10 repelling beads joined by 9 springs into a tree

Classical beads a to j move in three dimensions. Each of the springs ab, bc, bi, bj, cd, cg, ch, de, df has the energy r²/2, and each of the 45 pairs of beads adds 1/r, r being their distance. Springs can cross. Enclose the lowest energy E₀.

Bounds are rounded outwards (lower ones down, upper ones up), the best c down, and energies in other dimensions up. Unless stated otherwise, gaps come from the printed bounds.

For any w > 0, 1/r ≥ m(w) − wr²/2 with m = (3/2)w^(1/3), and equality at w = 1/r³. Giving each pair a weight w leaves Σ m(w) plus a quadratic form in the positions, with the matrix Ω = L − L(w), where L is the springs' graph Laplacian and L(w) that of the weights. So Ω ⪰ 0 proves E₀ ≥ Σ m(w).

Equal weights. The degrees are 1, 4, 4, 3, 1, 1, 1, 1, 1, 1, and det(λ − L) = λ(λ − 1)⁴(λ⁵ − 14λ⁴ + 67λ³ − 124λ² + 68λ − 10). Its lowest nonzero root, 0.237, must cover the eigenvalue 10w of L(w), so w = 0.0237 and E₀ ≥ 19.38.

Paths. There are 9, 15, 15, 6 pairs at graph distances D = 1, 2, 3, 4. Try w = c/D³. By Cauchy–Schwarz a pair's r² is at most D times the sum of r² along a shortest path, so it loads each spring there by c/D², shared equally among such paths. The loads, divided by c, are
bc: 1 + 6/4 + 11/9 + 6/16 = 4.0972
cd: 1 + 5/4 + 9/9 + 6/16 = 3.625
cg ch: 1 + 3/4 + 5/9 = 2.3056
ab bi bj: 1 + 3/4 + 3/9 + 2/16 = 2.2083
de df: 1 + 2/4 + 3/9 + 3/16 = 2.0208
Loads up to 1 keep Ω ⪰ 0, so c ≈ 0.2441. The unrounded c gives m ≈ 0.9374, 0.4687, 0.3125, 0.2344 and E₀ ≥ 21.56. Testing Ω directly allows c = 0.3591, for 24.52.

Free weights. E is convex in the Gram matrix of the beads, so its minimum in 9 dimensions is easy to find, and its unrounded distances give the best w, here rounded down.
pairs | D | r | w | m | r in 3D
ab bi bj | 1 | 1.309 | 0.446 | 1.1460 | 1.30–1.31
bc | 1 | 1.889 | 0.148 | 0.7934 | 1.90
cd | 1 | 1.747 | 0.187 | 0.8578 | 1.75
cg ch | 1 | 1.287 | 0.468 | 1.1646 | 1.28
de df | 1 | 1.258 | 0.502 | 1.1921 | 1.26
ac ci cj | 2 | 2.817 | 0.0447 | 0.5323 | 2.83–2.84
ai aj ij | 2 | 1.912 | 0.143 | 0.7844 | 1.89–1.90
bd | 2 | 3.397 | 0.0255 | 0.4415 | 3.42
bg bh | 2 | 2.570 | 0.0589 | 0.5836 | 2.58
ce cf | 2 | 2.783 | 0.0463 | 0.5386 | 2.80
dg dh | 2 | 2.343 | 0.0777 | 0.6401 | 2.34
ef | 2 | 1.775 | 0.178 | 0.8438 | 1.75
gh | 2 | 1.976 | 0.129 | 0.7579 | 1.94
ad di dj | 3 | 4.214 | 0.0133 | 0.3554 | 4.08–4.54
ag ah gi gj hi hj | 3 | 3.387 | 0.0257 | 0.4427 | 3.17–3.78
be bf | 3 | 4.336 | 0.0122 | 0.3453 | 4.36
eg eh fg fh | 3 | 3.247 | 0.0292 | 0.4619 | 2.99–3.51
ae af ei ej fi fj | 4 | 5.097 | 0.00755 | 0.2943 | 4.76–5.50
Ω has the diagonal 0.144, 2.346, 2.502, 1.588, 0.18, 0.18, 0.131, 0.131, 0.144, 0.144, and exact elimination finds only the positive pivots 0.144, 0.208, 0.264, 0.346, 0.001, 0.0006, 0.001, 0.0004, 0.0003. So E₀ ≥ 27.346. Weights of 14 digits (<0.01 s) give 27.358, and with the best of 150 descents in 3D,
27.358 ≤ E₀ ≤ 27.397.

Relative to the upper bound, the gap is 29% with equal weights, 21% with paths, 11% with the best c and 0.14% with free weights. The relaxed optimum spans 6 dimensions (numerically), with Σx² = 35.2, 4.54, 1.95, 1.83, 1.83, 1.58 along its principal axes. The trial has Σx² = 35.9, 6.24, 5.22. Of the gap, from unrounded values, 0.3% is the quadratic form Ω, and the tangents lose 99.7%, led by the rows of ag (42.5%), eg (31.6%) and ae (16.0%). The best energies found in 1D (36.752) and in 2D (27.738) obey the same bound.